Torsional levels of 1-bromopropane

Let φ be the Br–C–C–C dihedral angle of 1-bromopropane (SMILES CCCBr). In cm⁻¹, on 2π-periodic functions,

H = −(d/dφ)F(d/dφ) + V, F = 1.26 + 0.32 cos φ + 0.27 cos 2φ + 0.1 cos 3φ + 0.04 cos 4φ,
V = 827 + 238 cos φ + 206 cos 2φ + 795 cos 3φ.

V was fitted to MP2/def2-TZVP energies along a relaxed scan (rms error 8 cm⁻¹), and F to the inverse reduced moment of inertia; the rounded numbers define H. Let E₀ < E₁ < … be the levels whose states are even in φ. Bound the ground level E₀ and the spacings above it, and find what they prove about the shape of 1-bromopropane. All claims are about this model, not about experiment.

Bounds, including derived ones, the tabulated min U and any figure marked "at least", are rounded outwards (lower ones down, upper ones up). Percentages come from the printed numbers.

Between 0° and 180°, V peaks at 0° (2066.0) and 121° (1401.7). The well at 64° has V = 26.755 and V″ = 7383.49, so its harmonic quantum is √(2·1.12372·7383.49) = 128.818 and its harmonic ground level 91.164. The well at 180° has V = 0.000 and V″ = 6569.00, so its harmonic quantum is √(2·1.15000·6569.00) = 122.917 and its harmonic ground level 61.459.

For any S(φ), Barta's inequality with exp S gives E₀ ≥ min U, where U = V − (FS′)′ − FS′². A cosine series S makes U a polynomial in cos φ, whose minimum is checked by Sturm's theorem.

S = −4 cos φ gives U ≈ 818.0 + 232.6 cos φ + 213.2 cos 2φ + 794.1 cos 3φ − 0.04 cos 4φ + 0.2 cos 6φ, with the minima 12.0 at 64° and 4.6 at 180°.

S = −5 cos φ + 2.5 cos 2φ gives a U with the minima 17.2 at 64° and 17.3 at 180°.

S = −7 cos φ + 1.8 cos 2φ − 4.23 cos 3φ gives a U with the minima 59.78 at 65° and 59.56 at 174°.

cosines in S | best min U found | distance to the upper bound 60.602428, relative to the zero-point energy 60.6 | time
1 | 4.6 | 92% | 70 ms
2 | 17.1 | 72% | 70 ms
3 | 59.5 | 1.8% | 100 ms
4 | 60.5936 | 0.015% | 300 ms
6 | 60.60222 | 0.00034% | 800 ms

Excited levels need another argument. Keep cos mφ for m ≤ M. Within the omitted waves H ≥ 1.02m², and only the first 4 of them couple back, so a finite matrix bounds every level from below. That floor passes E₁ only from m ≈ √(91.04/1.02) = 9.4. The upper ends are Ritz values, and the results after this table use M = 40.

M | E₀ | E₁ | time
8 | [−174, 93] | [−100, 132] | 9 ms
16 | [7, 62] | [58, 93] | 10 ms
24 | [60.5981, 60.6049] | [91.009, 91.047] | 20 ms
32 | [60.602426, 60.602429] | [91.036133, 91.036162] | 30 ms
40 | [60.602427, 60.602428] | [91.036149, 91.036150] | 30 ms

In this table Barta's bound with 4 cosines is passed at M = 24. The lowest harmonic level, 61.459, is too high by at least 0.85.

With E₁ in [91.036149, 91.036150], the spacing E₁ − E₀ is 30.433 to 30.434. The same truncation works in the other sector, where the bounds are subtracted before rounding. Among sin mφ, the lowest level is 30.433 to 30.434 above E₀. E₀ is about 1341.1 below the lowest peak, at 121°.

Which levels belong to the well at 64°? A Ritz vector's residual, over the certified distance to the neighbouring levels, bounds the error in any probability (Davis–Kahan), here by 0.0002. The weights from 0° to 121°, with its symmetric images, are:

level | energy | weight
E₀ | [60.602427, 60.602428] | ≤ 0.001
E₁ | [91.036149, 91.036150] | ≥ 0.999

So E₁ is the first of these levels to lie mostly in that range, and it is below the well's rim, 1401.7. That conformer of 1-bromopropane is 30.433 to 30.434 cm⁻¹ above the ground level. Against the well at 180°, the minima alone would say 26.76, and the harmonic levels 29.71.

Gaps and ratios use the printed bounds unless stated. Intermediate decimals and uncertified values are each rounded from full precision.